Anticommuting sets for the transverse-field Ising model on the complete bipartite graph of 2 + 4 sites

Each site has a spin ½ with Pauli matrices X, Y, Z, and a string is a product of these. Enclose the lowest eigenvalue E₀ of
  (a) H = 4Z₁Z₃ + Z₁Z₄ + 4Z₁Z₅ + Z₁Z₆ + Z₂Z₃ + 4Z₂Z₄ + Z₂Z₅ + 4Z₂Z₆ − 2X₁ − 2X₂ − 2X₃ − 2X₄ − 2X₅ − 2X₆
  (b) H = −2Z₁Z₃ − 2Z₁Z₄ − 2Z₁Z₅ − 2Z₁Z₆ − Z₂Z₃ − Z₂Z₄ − Z₂Z₅ − Z₂Z₆ − X₁ − 5X₂ − 5X₃ − 5X₄ − 5X₅ − 5X₆

Bounds are rounded outwards (lower ones down, upper ones up). Percentages come from the rounded numbers as printed.

(a) Giving each term its own lowest eigenvalue, E₀ ≥ −32. These terms anticommute:
  Z₁Z₃ with X₁, X₃
  Z₁Z₄ with X₁, X₄
  Z₁Z₅ with X₁, X₅
  Z₁Z₆ with X₁, X₆
  Z₂Z₃ with X₂, X₃
  Z₂Z₄ with X₂, X₄
  Z₂Z₅ with X₂, X₅
  Z₂Z₆ with X₂, X₆
A sum Σ aP of mutually anticommuting strings squares to Σ a², so it is at least −√(Σ a²). Splitting the terms into such groups,
  −2X₁ + 4Z₁Z₃ ≥ −√(4 + 16) = −2√5
  −2X₂ + 4Z₂Z₄ ≥ −√(4 + 16) = −2√5
  −2X₃ + Z₂Z₃ ≥ −√(4 + 1) = −√5
  −2X₄ + Z₁Z₄ ≥ −√(4 + 1) = −√5
  −2X₅ + 4Z₁Z₅ ≥ −√(4 + 16) = −2√5
  −2X₆ + 4Z₂Z₆ ≥ −√(4 + 16) = −2√5
  Z₂Z₅ + Z₁Z₆ ≥ −2 (term by term)
and E₀ ≥ −2 − 10√5 ≥ −24.3607.

Putting a = ⟨P⟩ gives Σ⟨P⟩² ≤ 1 on any such set. These inequalities can be added with weights, even where the sets overlap. The weighted sets
  2 × {Z₁Z₃, X₁}
  2 × {Z₁Z₃, X₃}
  1 × {Z₂Z₃, X₃}
  1 × {Z₁Z₄, X₄}
  2 × {Z₂Z₄, X₂}
  2 × {Z₂Z₄, X₄}
  2 × {Z₁Z₅, X₁}
  2 × {Z₁Z₅, X₅}
  1 × {Z₂Z₅, X₅}
  1 × {Z₁Z₆, X₆}
  2 × {Z₂Z₆, X₂}
  2 × {Z₂Z₆, X₆}
add up to 4⟨Z₁Z₃⟩² + ⟨Z₁Z₄⟩² + 4⟨Z₁Z₅⟩² + ⟨Z₁Z₆⟩² + ⟨Z₂Z₃⟩² + 4⟨Z₂Z₄⟩² + ⟨Z₂Z₅⟩² + 4⟨Z₂Z₆⟩² + 4⟨X₁⟩² + 4⟨X₂⟩² + 3⟨X₃⟩² + 3⟨X₄⟩² + 3⟨X₅⟩² + 3⟨X₆⟩² ≤ 20. By Cauchy–Schwarz, with each squared coupling divided by its coefficient in that sum,
  ⟨H⟩² ≤ 20·(16/4 + 1 + 16/4 + 1 + 1 + 16/4 + 1 + 16/4 + 4/4 + 4/4 + 4/3 + 4/3 + 4/3 + 4/3) = 1640/3,
so E₀ ≥ −23.3810.

For an upper bound, take these blocks side by side (unnormalized, with Z = 1 on ↑):
  7|↑⟩ + |↓⟩ on site 1, with ⟨X₁⟩ = 7/25, ⟨Z₁⟩ = 24/25
  7|↑⟩ + |↓⟩ on site 2, with ⟨X₂⟩ = 7/25, ⟨Z₂⟩ = 24/25
  |↑⟩ + 5|↓⟩ on site 3, with ⟨X₃⟩ = 5/13, ⟨Z₃⟩ = −12/13
  |↑⟩ + 5|↓⟩ on site 4, with ⟨X₄⟩ = 5/13, ⟨Z₄⟩ = −12/13
  |↑⟩ + 5|↓⟩ on site 5, with ⟨X₅⟩ = 5/13, ⟨Z₅⟩ = −12/13
  |↑⟩ + 5|↓⟩ on site 6, with ⟨X₆⟩ = 5/13, ⟨Z₆⟩ = −12/13
A term's mean is the product of its parts' means in the blocks. This gives ⟨H⟩ = 4·(24/25)·(−12/13) + (24/25)·(−12/13) + 4·(24/25)·(−12/13) + (24/25)·(−12/13) + (24/25)·(−12/13) + 4·(24/25)·(−12/13) + (24/25)·(−12/13) + 4·(24/25)·(−12/13) − 2·(7/25) − 2·(7/25) − 2·(5/13) − 2·(5/13) − 2·(5/13) − 2·(5/13) = −21.92.

Hence −23.3810 ≤ E₀ ≤ −21.92, a gap of 6.7% of the trial energy's depth below the spectrum's mean (at 0). Numerically (uncertified) E₀ ≈ −22.0374, so the lower bound has 92% of the slack. In the numerical ground state the sets have Σ⟨P⟩² ≈ 0.86, 0.96, 0.94, 0.94, 0.86, 0.96, 0.86, 0.96, 0.94, 0.94, 0.86, 0.96. Equality in the bound would need, among other things, ⟨X₁⟩ ≈ 0.43, ⟨X₂⟩ ≈ 0.43 and ⟨X₃⟩ ≈ 0.57, where that state has 0.25, 0.25 and 0.40.

(b) Term by term, E₀ ≥ −38. Grouping the terms,
  −X₁ − 2Z₁Z₃ ≥ −√(1 + 4) = −√5
  −5X₂ − Z₂Z₄ ≥ −√(25 + 1) = −√26
  −5X₃ − Z₂Z₃ ≥ −√(25 + 1) = −√26
  −5X₄ − 2Z₁Z₄ ≥ −√(25 + 4) = −√29
  −5X₅ − 2Z₁Z₅ ≥ −√(25 + 4) = −√29
  −5X₆ − 2Z₁Z₆ ≥ −√(25 + 4) = −√29
  −Z₂Z₅ − Z₂Z₆ ≥ −2 (term by term)
and E₀ ≥ −2 − √5 − 2√26 − 3√29 ≥ −30.5897.

The weighted sets
  6 × {Z₁Z₃, X₃}
  2 × {Z₂Z₃, X₂}
  1 × {Z₂Z₃, X₃}
  6 × {Z₁Z₄, X₄}
  2 × {Z₂Z₄, X₂}
  1 × {Z₂Z₄, X₄}
  1 × {Z₁Z₅, X₁}
  5 × {Z₁Z₅, X₅}
  1 × {Z₂Z₅, X₂}
  2 × {Z₂Z₅, X₅}
  6 × {Z₁Z₆, X₆}
  2 × {Z₂Z₆, X₂}
  1 × {Z₂Z₆, X₆}
add up to 6⟨Z₁Z₃⟩² + 6⟨Z₁Z₄⟩² + 6⟨Z₁Z₅⟩² + 6⟨Z₁Z₆⟩² + 3⟨Z₂Z₃⟩² + 3⟨Z₂Z₄⟩² + 3⟨Z₂Z₅⟩² + 3⟨Z₂Z₆⟩² + ⟨X₁⟩² + 7⟨X₂⟩² + 7⟨X₃⟩² + 7⟨X₄⟩² + 7⟨X₅⟩² + 7⟨X₆⟩² ≤ 36. By Cauchy–Schwarz,
  ⟨H⟩² ≤ 36·(4/6 + 4/6 + 4/6 + 4/6 + 1/3 + 1/3 + 1/3 + 1/3 + 1 + 25/7 + 25/7 + 25/7 + 25/7 + 25/7) = 5760/7,
so E₀ ≥ −24√70/7 ≥ −28.6855.

For an upper bound, start from the state with X₁ = X₂ = X₃ = X₄ = X₅ = X₆ = 1. With c = cos θ and s = sin θ, U = exp(iθG/2) has U†PU = cP + i·sPG if P anticommutes with G. Apply U in turn for
  G = Y₁Z₅, c₁ = 24/25, s₁ = 7/25
  G = Z₁Y₃, c₂ = 24/25, s₂ = 7/25
  G = Z₁Y₄, c₃ = 24/25, s₃ = 7/25
  G = Z₁Y₆, c₄ = 24/25, s₄ = 7/25
Only products of the fixed strings have nonzero means in the starting state, so ⟨Z₁Z₃⟩ = s₂ = 7/25, ⟨Z₁Z₄⟩ = s₃ = 7/25, ⟨Z₁Z₅⟩ = s₁ = 7/25, ⟨Z₁Z₆⟩ = s₄ = 7/25, ⟨Z₂Z₃⟩ = ⟨Z₂Z₄⟩ = ⟨Z₂Z₅⟩ = ⟨Z₂Z₆⟩ = 0, ⟨X₁⟩ = c₁c₂c₃c₄ = 331776/390625, ⟨X₂⟩ = 1, ⟨X₃⟩ = c₂ = 24/25, ⟨X₄⟩ = c₃ = 24/25, ⟨X₅⟩ = c₁ = 24/25, ⟨X₆⟩ = c₄ = 24/25. This gives ⟨H⟩ = −2·(7/25) − 2·(7/25) − 2·(7/25) − 2·(7/25) − 331776/390625 − 5 − 5·(24/25) − 5·(24/25) − 5·(24/25) − 5·(24/25) ≤ −27.2893.

Hence −28.6855 ≤ E₀ ≤ −27.2893, a gap of 5.1% of the trial energy's depth below the spectrum's mean (at 0). Numerically E₀ ≈ −27.6620, so the lower bound has 73% of the slack. In the ground state the sets have Σ⟨P⟩² ≈ 0.99, 0.94, 0.89, 0.99, 0.94, 0.89, 0.72, 0.99, 0.94, 0.89, 0.99, 0.94, 0.89. Equality in the bound would need, among other things, ⟨X₁⟩ ≈ 1.25, ⟨Z₂Z₃⟩ ≈ 0.42 and ⟨Z₂Z₄⟩ ≈ 0.42, where that state has 0.77, 0.17 and 0.17.